The order of the low levels of LiHeH⁴⁺ (isosceles triangle with apex angle 90°, R = 1.25 bohr)

Two electrons move in the continuum around fixed nuclei: Li and He are each a distance R from H, at an angle of 90°, where R = 1.25. In atomic units Ĥ = h₁ + h₂ + 1/r₁₂, with h = −∇²/2 − 3/r_Li − 1/r_H − 2/r_He. Energies omit the nuclear repulsion, 2/1.25 + 3/1.25 + 6/1.768 ≈ 7.394. The point group is Cs, with Li at (0.75, 0, 0), H at (−0.29, −0.69, 0) and He at (−0.98, 0.35, 0). Levels are numbered 1¹A′, 2¹A′, … in each sector. How much of their order can be proved?

Bounds are rounded outwards (lower ones down, upper ones up). Gaps come from the printed numbers.

The states of h below −1.42 are counted by the eigenvalues above 1 of its Birman–Schwinger kernel. Expanding that in 1518 Sturmians, with a bound on the rest, shows that eigenvalue number 14 is at most 0.969, so there are only 13: 9×a′ + 4×a″. Gaussian orbitals |i⟩ approximate those, and 7×a′ + 3×a″ more allow for correlation. Bounds on their residuals prove h ≥ Σ eᵢ|i⟩⟨i| − 1.42(1 − P), where P projects on all 23. These are the main ones used below, with their radius about the centre of charge, their mean inverse distance from each kind of centre (which shows where they sit) and their e:

orbital | √⟨r²⟩ | ⟨1/r_Li⟩ | ⟨1/r_H⟩ | ⟨1/r_He⟩ | e
1a′ | 0.897 | 2.92 | 0.86 | 0.60 | −6.487
2a′ | 1.15 | 0.79 | 0.99 | 1.88 | −4.579
3a′ | 1.30 | 0.84 | 1.35 | 0.89 | −3.264
1a″ | 1.46 | 0.83 | 0.73 | 0.64 | −2.851
4a′ | 1.5 | 0.90 | 0.69 | 0.90 | −2.546
5a′ | 2.0 | 0.83 | 0.53 | 0.46 | −2.372

Without repulsion a configuration has its bare energy, the sum of its e. A state with an electron outside P is only known to lie above −6.487 − 1.42 = −7.907, a ceiling on every bound from these orbitals. Bazley's projection restores part of the repulsion: by Cauchy–Schwarz, 1/r₁₂ is at least the operator that is (Q r₁₂ Q)⁻¹ on a set Q of configurations and 0 elsewhere, so that replacement lowers every level. Here Q holds all 529 products, and the true Ĥ in the same space gives upper bounds (7.7 s). Each gap is relative to the level's distance below the one-electron ion at −6.483.

level | leading configuration (uncertified) | its bare energy | lower | upper | gap
1¹A′ | (1a′)² 91% | −6.487 − 6.487 = −12.974 | −11.471 | −11.338 | 2.7%
1³A′ | 1a′ 2a′ 99% | −6.487 − 4.579 = −11.066 | −10.436 | −10.424 | 0.30%
2¹A′ | 1a′ 2a′ 90% | −6.487 − 4.579 = −11.066 | −10.295 | −10.240 | 1.5%
2³A′ | 1a′ 3a′ 98% | −6.487 − 3.264 = −9.751 | −9.052 | −9.033 | 0.75%
3¹A′ | 1a′ 3a′ 94% | −6.487 − 3.264 = −9.751 | −8.964 | −8.922 | 1.7%
1³A″ | 1a′ 1a″ 96% | −6.487 − 2.851 = −9.338 | −8.650 | −8.631 | 0.88%
1¹A″ | 1a′ 1a″ 92% | −6.487 − 2.851 = −9.338 | −8.590 | −8.557 | 1.6%
3³A′ | 1a′ 4a′ 94% | −6.487 − 2.546 = −9.033 | −8.353 | −8.312 | 2.2%
4¹A′ | 1a′ 4a′ 86% | −6.487 − 2.546 = −9.033 | −8.271 | −8.179 | 5.4%
4³A′ | 1a′ 5a′ 92% | −6.487 − 2.372 = −8.859 | −8.264 | −8.235 | 1.7%
5¹A′ | 1a′ 5a′ 75% | −6.487 − 2.372 = −8.859 | −8.215 | −8.164 | 3.0%

The same calculation puts every other level at −8.111 or above, so exactly 6·1 + 5·3 = 21 states lie lower, counting each level's spin and spatial degeneracy. The proved order is 1¹A′ < 1³A′ < 2¹A′ < 2³A′ < 3¹A′ < 1³A″ < 1¹A″ < 3³A′ < {4¹A′, 4³A′, 5¹A′}, with chains of overlapping enclosures in braces. Within braces, 4³A′ lies below 5¹A′.

Separate Temple–Lehmann bounds with correlated Gaussians narrow 1¹A′ to [−11.3482967, −11.3481971], 1³A′ to [−10.424677, −10.424566] and 1³A″ to [−8.634515, −8.633855].

Where one configuration makes up at least half of both a triplet and a singlet of the same symmetry, the best of these enclosures test Hund's rule. The means are those of the pure configuration in each spin:

configuration | levels | ⟨r₁₂⟩ | ⟨1/r₁₂⟩ | singlet − triplet | lower level
1a′ 2a′ | 1³A′, 2¹A′ | 1.71, 1.59 | 0.652, 0.821 | [0.129566, 0.184677] | triplet
1a′ 3a′ | 2³A′, 3¹A′ | 1.57, 1.47 | 0.739, 0.886 | [0.069, 0.130] | triplet
1a′ 1a″ | 1³A″, 1¹A″ | 1.58, 1.47 | 0.747, 0.878 | [0.043855, 0.077515] | triplet
1a′ 4a′ | 3³A′, 4¹A′ | 1.64, 1.54 | 0.752, 0.921 | [0.041, 0.174] | triplet
1a′ 5a′ | 4³A′, 5¹A′ | 1.81, 1.77 | 0.650, 0.785 | [0.020, 0.100] | triplet